Random springs in a harmonic triangular lattice: the zero-point energy

Atoms of mass 1 on an infinite triangular lattice move in two dimensions. A spring along the unit vector d costs ½K(d·(x_i − x_j))², with K = 1 to first neighbours (3 springs per atom). Independently, with probability 2/3, each spring has its stiffness multiplied by 4.
Bound the quantum ground-state energy per atom, e, with ħ = 1.

Bounds and ranges, including those in percent, are rounded outwards (lower ends down, upper ends up). Gaps and other percentages come from the printed bounds.

Let ξ = 1 or 4 be the factor on a spring's stiffness, so that ξ_k = ⟨ξᵏ⟩ = 3, 11, 43, 171, 683. With D the force-constant matrix in mass-weighted coordinates, e = ½ tr √D per atom. This is 1.6397 to 1.6400 if every ξ = 1, and 3.2795 to 3.2800 if every ξ = 4. It is jointly concave in the ξ's and, as a trace norm, jointly convex in their square roots. By Jensen's inequality, the uniform crystal with ξ = 3 gives e ≤ 2.841, and that with ξ = 25/9 = ⟨√ξ⟩² gives e ≥ 2.732. The latter is also the energy of two pure domains, up to rounding.

At most μ₀ = 2 modes per atom can have ω > 0. The moments μ_k = tr Dᵏ per atom are sums over closed walks on the springs. Staying on one has the weight K(1/m_i + 1/m_j), and stepping to another at the same atom ±K/m times the cosine of their angle. Using one spring j times brings a factor ξ_j:
μ₁ = 6ξ₁ = 18
μ₂ = 12ξ₂ + 12ξ₁² = 240
μ₃ = 24ξ₃ + 72ξ₁ξ₂ + (27/2)ξ₁³ = 7545/2
μ₄ = 48ξ₄ + 192ξ₁ξ₃ + (207/2)ξ₂² + 189ξ₁²ξ₂ + 3ξ₁⁴ = 128907/2
μ₅ = 96ξ₅ + 480ξ₁ξ₄ + 555ξ₂ξ₃ + 675ξ₁²ξ₃ + (5715/8)ξ₁ξ₂² + (885/4)ξ₁³ξ₂ − (135/8)ξ₁⁵ = 4625907/4

Now 2e sums ω over the modes, and μ_k sums ω²ᵏ. By Hölder's inequality, e ≤ ½√(μ₀μ₁) ≤ 3.0000 and e ≥ ½√(μ₁³/μ₂) ≥ 2.4647. Polynomials that are nonnegative for ω ≥ 0 and have no odd power beyond ω, summed over the modes, do better:
(ω − 2)²(ω − 4)²(ω² + 12ω + 44) = ω⁶ − 48ω⁴ + 1200ω² − 3456ω + 2816 ≥ 0, so 6912e ≤ 2816μ₀ + 1200μ₁ − 48μ₂ + μ₃, or e ≤ 2.8190.
ω(ω − 3)²(ω − 4)²(61ω³ + 854ω² + 4309ω + 8232) = 61ω⁸ − 3194ω⁶ + 64621ω⁴ − 762480ω² + 1185408ω ≥ 0, so 2370816e ≥ 762480μ₁ − 64621μ₂ + 3194μ₃ − 61μ₄, or e ≥ 2.6713.

Such polynomials with n double roots need the moments up to μ_2n, and the best roots are Gauss nodes. The moments are exact, from an expansion in the fluctuations of ξ with the listed number of terms.
n | μ_2n/μ_(2n−1) | terms | e ≥ | e ≤ | gap/upper bound | seconds from n − 1 to n
2 | 17.1 | 651 | 2.687 | 2.819 | 4.7% | 0.005
3 | 18.5 | 7365 | 2.742 | 2.794 | 1.9% | 0.02
4 | 19.3 | 77260 | 2.7611 | 2.7865 | 0.91% | 0.2
5 | 19.8 | 780956 | 2.7691 | 2.7836 | 0.52% | 3
In all, 2.7691 ≤ e ≤ 2.7836.

The random mixture lies 1.3% to 1.9% above two pure domains. At other probabilities, with n = 4 or the domains for the lower bound:
probability | μ₁ | μ₂ | e ≥ | e ≤ | excess over domains
0.1 | 7.8 | 50.28 | 1.8036 (domains) | 1.8284 | at most 1.4%
0.25 | 10.5 | 93.75 | 2.064 | 2.095 | 0.6% to 2.3%
0.5 | 15 | 177 | 2.4901 | 2.5187 | 1.2% to 2.5%
0.75 | 19.5 | 273.75 | 2.8922 | 2.9157 | 0.7% to 1.7%
0.9 | 22.2 | 338.28 | 3.1204 | 3.1404 | 0.1% to 0.8%